Weighted clusters for a compass-type model on the dice lattice, K = (−1, −1, −1)

Spins 1/2 with Pauli matrices σ = (X, Y, Z) sit on the infinite dice lattice (the dual of the tiling 3.6.3.6). Its 2D cell has three sites (A, B1, B2), and B1(1,0) is B1 shifted by (1,0) cells. Each cell's six bonds form three symmetry classes:
class 1, K₁ = −1: x-bonds A–B1, A–B2 (making three-site paths)
class 2, K₂ = −1: x-bonds A–B1(1,0), A–B2(0,−1) (making three-site paths)
class 3, K₃ = −1: y-bonds A–B1(0,1), A–B2(−1,0) (making three-site paths)
H = Σ K σᵞᵢσᵞⱼ counts each bond once. Here γ is the bond's own axis. Bound the ground-state energy per site, e.

Bounds are rounded outwards (lower ones down, upper ones up). Unless stated otherwise, gaps and percentages come from the printed numbers.

Let k₁, k₂, k₃ be the means of ⟨σᵞσᵞ⟩ over each class. Then e = −(2/3)k₁ − (2/3)k₂ − (2/3)k₃. A site's half of its bonds splits by axis into anticommuting sums, with norms (2, 1) at A and (1, 0.5) at B1. Their squares add, so e ≥ −(1/3)√(2² + 1²) − (2/3)√(1² + 0.5²) ≥ −1.4908.

Any state bounds e from above. These repeat a unit along the given cell vectors, perhaps with commuting or disjoint gates on top, so that interval arithmetic can evaluate them on the infinite lattice.
optimized unit | repeated by | e ≤
three unentangled spins | (1,0) (0,1) | −1.3333
three spins with 6 commuting gates exp(−iθSᶻSᶻ), one a bond, in local axes | (1,0) (0,1) | −1.3892
one 15-site cluster | (2,−3) (1,1) | −1.3784
one 15-site cluster joined by three 4-site and one 3-site gate | (2,−3) (1,1) | −1.3898

For Anderson's cluster bound, spread one cell's total couplings, −2 for k₁, −2 for k₂ and −2 for k₃, over the matching terms in a cluster, to make an operator W. Averaged over its symmetry copies, ⟨W⟩ = 3e in the ground state, so e ≥ λ/3 for its lowest eigenvalue λ. The weights can be tuned, and other terms added with weights that cancel over equivalent places, since neither changes that average. These are four of 34 clusters tried with tuned weights, each the best trade-off of bound and simplicity in its size range, except IV, picked as a weaker contrast:
I, a class-3 bond with four of its seven neighbours: A, B1(0,1), B2(−1,0), A(−1,1), B2, B1(1,0)
II, a class-1 bond with six of its seven neighbours: A, B1, B2(0,−1), A(0,−1), B2(−1,0), A(−1,0), B1(0,1), B1(1,0)
III, a class-1 bond with its seven neighbours and two further sites: A, B1, B2(0,−1), A(0,−1), B2(−1,0), A(−1,0), B1(0,1), B1(1,0), B2, B2(−1,−1), A(1,−1)
IV, a square with six of its ten neighbours and one further site: A, B1(1,0), A(1,−1), B2(0,−1), B1(0,1), B2(−1,0), A(−1,1), B1(1,−1), B2(1,−1), A(1,0), A(0,−1)

The table has certified lower bounds on e, with the number of free weights in brackets. The gap is from a row's best bound to the best trial state's energy, relative to that energy's magnitude, 1.3898.
cluster | sites | bonds by class | equal weights | tuned weights | added pair terms | added four-site terms | gap | seconds
I | 6 | 1+3+2 | −1.4390 | −1.4365 (3) | −1.4067 (12) | −1.4067 (18) | 1.2% | 0.2
II | 8 | 3+3+3 | −1.4414 | −1.4175 (6) | −1.3907 (36) | not run | 0.065% | 0.7
III | 11 | 4+4+6 | −1.4359 | −1.3968 (11) | −1.3902 (96) | not run | 0.029% | 45
IV | 11 | 4+6+4 | −1.4675 | −1.4111 (4) | −1.3931 (21) | not run | 0.24% | 4
On III, tuned weights close 85% of the gap from −1.4359 and added pair terms 14%.

Number the sites of III from 1 to 11. Each row's terms share its weight evenly.
for | terms | equal weight | mean in a ground state of that W | tuned weight
k₁ | 1–2 | −0.5 | 0.943 | −0.52
k₁ | 1–9 | −0.5 | 0.970 | −0.03
k₁ | 3–4 | −0.5 | 0.868 | −1.21
k₁ | 5–6 | −0.5 | 0.983 | −0.24
k₂ | 1–3 | −0.5 | 0.911 | −1.3
k₂ | 1–8 | −0.5 | 0.802 | −0.7
k₂ | 2–6 | −0.5 | 0.972 | 0
k₂ | 6–10 | −0.5 | 0.940 | 0
k₃ | 1–5 | −1/3 | 0.158 | −0.45
k₃ | 1–7 | −1/3 | 0.198 | −0.4
k₃ | 2–4 | −1/3 | 0.233 | −0.32
k₃ | 3–11 | −1/3 | 0.344 | −0.48
k₃ | 4–10 | −1/3 | 0.338 | −0.22
k₃ | 8–11 | −1/3 | 0.571 | −0.13
Equal weights let k₃ be 0.158 on 1–5 but 0.571 on the equivalent 8–11. Tuning gives these two terms the weights −0.45 and −0.13, and both means become 0.207 in a mixture of the tuned W's lowest states. With these rounded weights, interval Cholesky factorization proves W ≥ −4.1902, so e ≥ −1.3968.

That optimum still tells apart operators that the lattice makes equivalent. Added terms equalize the sets (a) and (b) in turn, each the best of up to four tried, using seven of the 85 further free weights.
set | added terms | mean just before its turn | weight
(a) | X₁X₅ | 0.915 | −0.022
(a) | X₁X₇ | 0.533 | −0.126
(a) | X₂X₄ | 0.974 | 0.729
(a) | X₃X₁₁ | 0.118 | 0.312
(a) | X₄X₁₀ | 0.920 | −0.082
(a) | X₈X₁₁ | 0.117 | −0.811
(b) | Y₂Y₁₀ | 0.105 | 0.021
(b) | Y₃Y₈ | 0.038 | −0.105
(b) | Y₅Y₇ | 0.145 | 0.084
The 14 earlier weights are now −1.083, 0, −0.895, −0.022, −1.401, −0.621, 0.014, 0.008, −0.541, −0.543, −0.349, −0.516, −0.021, −0.03. With this rounding, W ≥ −4.1716, so e ≥ −1.3906, a gain of 0.0062. With unrounded weights, the two steps bring 75% and 25% of the gain. The table's −1.3902 comes from a separate certificate, with all 96 free weights tuned to seven decimals.

The best lower bound is the table's entry for III with added pair terms, whose certificate isn't printed. So −1.3902 ≤ e ≤ −1.3898. Diagonalizing 12 sites with periods (2,−2) (1,1) gives an uncertified −1.3901.

Retuning cluster III, without added terms, at other values of K₂ gives these bounds, beside its uncertified means:
K₂ | e ≥ | k₁ | k₂ | k₃
−1.75 | −1.8779 | 0.97 | 0.97 | 0.14
−1.5 | −1.7161 | 0.97 | 0.97 | 0.16
−1.25 | −1.5555 | 0.96 | 0.96 | 0.18
−0.75 | −1.2408 | 0.92 | 0.92 | 0.25
−0.5 | −1.0900 | 0.88 | 0.88 | 0.31
0 | −0.8512 | 0.64 | −0.0003 | 0.64
Used as a trial state at another K₂, the original ground state has energy e + ((2/3)k₂)(K₂ + 1), which can't be below that row's bound. Since e ≤ −1.3898, K₂ = −0.5 gives k₂ ≥ (−1.0900 + 1.3898)/(1/3) ≥ 0.899 and K₂ = −1.75 gives k₂ ≤ (−1.8779 + 1.3898)/(−0.5) ≤ 0.977.